The lowest ¹S level of H⁻, with all forces screened at κ = 0.03

Two electrons move in continuous space around a fixed nucleus of charge 1. In atomic units,
H = p₁²/2 + p₂²/2 − exp(−0.03r₁)/r₁ − exp(−0.03r₂)/r₂ + exp(−0.03r₁₂)/r₁₂.
The ¹S sector has L = 0, even parity and symmetry in the positions of 1 and 2. Its continuum starts at E∞, the screened 1s energy of H. Enclose its lowest level E₁, relative to the binding energy B₁ = E∞ − E₁, taking the bound on E₂ from a homotopy.

Bounds and the final range are rounded outwards (lower ends down, upper ends up), but Ritz values along the path to the nearest. Gaps, shortfalls and margins come from the printed numbers, unless stated otherwise.

The start. Dropping exp(−0.03r₁₂)/r₁₂ leaves H(0), two electrons in −exp(−0.03r)/r. Counting nodes in interval arithmetic gives −0.47066203 ≤ E∞ ≤ −0.47066202. Every other orbital lies above −0.098, and twice that exceeds E∞, so below E∞ one electron stays in 1s. Screening raises a level by between 0 and 0.03:
orbital | Coulomb | screened ≥ | Coulomb + 0.03
1s | −0.500000 | −0.470663 | −0.470000
2s | −0.125000 | −0.097534 | −0.095000
3s | −0.055556 | −0.030887 | −0.025556
4s | −0.031250 | −0.009994 | −0.001250
5s | −0.020000 | −0.002484 | 0.010000
Adding E∞, the lowest ¹S levels of H(0) are at least −0.94133 (1s²), −0.56820 (1s2s), −0.50155 (1s3s), −0.48066 (1s4s) and −0.47315 (1s5s).

The homotopy. H(t) = H(0) + t exp(−0.03r₁₂)/r₁₂ increases with t, so a lower bound on a level holds for all later t. Each step picks a t at which level j is still under the known bound ρ on level j + 1, and bounds level j by Temple's inequality, Eⱼ ≥ ⟨H⟩ − σ²/(ρ − ⟨H⟩), for a function of 87 terms with variance σ². It starts from H(0)'s level 5, and rounds each bound down:
t | known | ⟨H(t)⟩ | σ² | new
0.29 | E₅ ≥ −0.47315 | −0.473589 | 1.87e-7 | E₄ ≥ −0.47402
0.53 | E₄ ≥ −0.47402 | −0.474601 | 3.32e-7 | E₃ ≥ −0.47518
0.76 | E₃ ≥ −0.47518 | −0.475671 | 3.86e-7 | E₂ ≥ −0.47646
So the index falls from 5 to 2.

The lowest Ritz values along the path, in the homotopy's space of 87 terms, with – for those above E∞:
t | E₁ | E₂ | E₃ | E₄
0 | −0.94132 | −0.56819 | −0.50155 | −0.48065
0.25 | −0.80216 | −0.52457 | −0.48548 | −0.47430
0.5 | −0.68194 | −0.49423 | −0.47542 | −0.47117
0.75 | −0.58029 | −0.47615 | −0.47099 | –
1 | −0.49821 | – | – | –

Temple and Lehmann. Take the bound on E₂ as ρ = −0.47646. No level lies between E₁ and ρ, so (H − E₁)(H + 0.47646) ≥ 0. Any ψ with ⟨H⟩ < −0.47646 and variance σ² then gives E₁ ≥ ⟨H⟩ − σ²/(−0.47646 − ⟨H⟩). Temple's bound uses the lowest Rayleigh–Ritz function, and Lehmann's the function that maximizes the right-hand side, among
ψ = P(Ω) exp(−r₁ − 0.68r₂) + P(Ω − 2) exp(−2.2r₁ − 2.2r₂) + (1 ↔ 2),
where each P(n) is any polynomial of degree n in r₁, r₂, r₁₂ (absent for n < 0). The table gives the Ritz upper bound, that function's variance, the two lower bounds, and the gap from Lehmann to Ritz.
Ω | terms | Ritz | σ² | Temple | Lehmann | gap/B₁ | seconds
0 | 1 | −0.430 | 0.153 | – | – | – | 0.01
1 | 4 | −0.494 | 0.00429 | −0.74 | −0.67 | 6.4 | 0.02
2 | 11 | −0.49749 | 0.002029 | −0.594 | −0.519 | 0.78 | 0.04
3 | 23 | −0.49811 | 2.63e-4 | −0.511 | −0.5015 | 0.12 | 0.09
4 | 42 | −0.49819 | 6.13e-5 | −0.5011 | −0.49871 | 0.019 | 0.2
5 | 69 | −0.498207 | 1.20e-5 | −0.49876 | −0.498282 | 0.0027 | 0.5
6 | 106 | −0.4982096 | 1.83e-6 | −0.498294 | −0.4982190 | 3.4e-4 | 1
7 | 154 | −0.4982099 | 4.30e-7 | −0.498230 | −0.4982126 | 9.8e-5 | 3
Up to Ω = 0 the Ritz value exceeds −0.47646, so no lower bound is given. At Ω = 2, by the unrounded values, Lehmann gives up about 6.7e-4 in ⟨H⟩ to cut σ² from 0.002029 to 4.39e-4. Interval arithmetic certifies −0.4982126 ≤ E₁ ≤ −0.4982099, and the upper bound gives the scale B₁ ≈ 0.02755.

A certificate of 10 terms:
ψ = (1 − 0.149r₂ + 0.409r₁₂ + 0.176r₂² − 0.128r₁r₂ − 0.0809r₂r₁₂ + 0.103r₁r₁₂ − 0.0332r₁₂² + 0.00911r₂r₁₂²) exp(−r₁ − 0.68r₂) + (−0.194r₁r₂) exp(−2.2r₁ − 2.2r₂) + (1 ↔ 2)
has ⟨H⟩ ≈ −0.49766 and σ² ≈ 1.27e-4. Subtracting 1.27e-4/0.0212 gives E₁ ≥ −0.5037, which is 0.20 B₁ short of the upper bound. Refitting without each term in turn, with unrounded coefficients, multiplies the shortfall by 150, 2.6, 59, 26, 16, 3.0, 8.1, 4.2, 3.6, 1.4.

Where the slack in E₁ is. By quadrature, each range of the larger distance holds these shares of the Ritz function's probability and variance:
max(r₁, r₂) | probability at Ω = 6 | σ² at Ω = 2 | σ² at Ω = 6
below 0.5 | < 0.1% | 20.2% | 43.7%
0.5 to 1 | 1.3% | 40.4% | 17.6%
1 to 4 | 59.2% | 31.3% | 15.7%
4 to 10 | 37.1% | 7.1% | 13.8%
above 10 | 2.4% | 1.0% | 9.2%

What the starting level buys:
start at t = 0 | steps in t | E₂ ≥ | margin over E₁'s upper bound, in B₁
E₂ ≥ −0.5682 | none | −0.5682 | too low
E₃ ≥ −0.50155 | 0.415 | −0.50459 | too low
E₄ ≥ −0.48066 | 0.335, 0.63 | −0.48425 | 0.51
E₅ ≥ −0.47315 | 0.29, 0.53, 0.76 | −0.47646 | 0.79

What follows. One unit of energy is about 27.211 eV, and the approximate values come from the lower ends. The last 2 columns show how far each lower bound falls short of the best upper one, divided by that level's scale.
k | Bₖ | ≈ Bₖ in eV | H(0) | Lehmann
1 | 0.0275478 to 0.0275506 | 0.750 | 16 | 9.8e-5
Any second ¹S level is bound by at most 0.0058.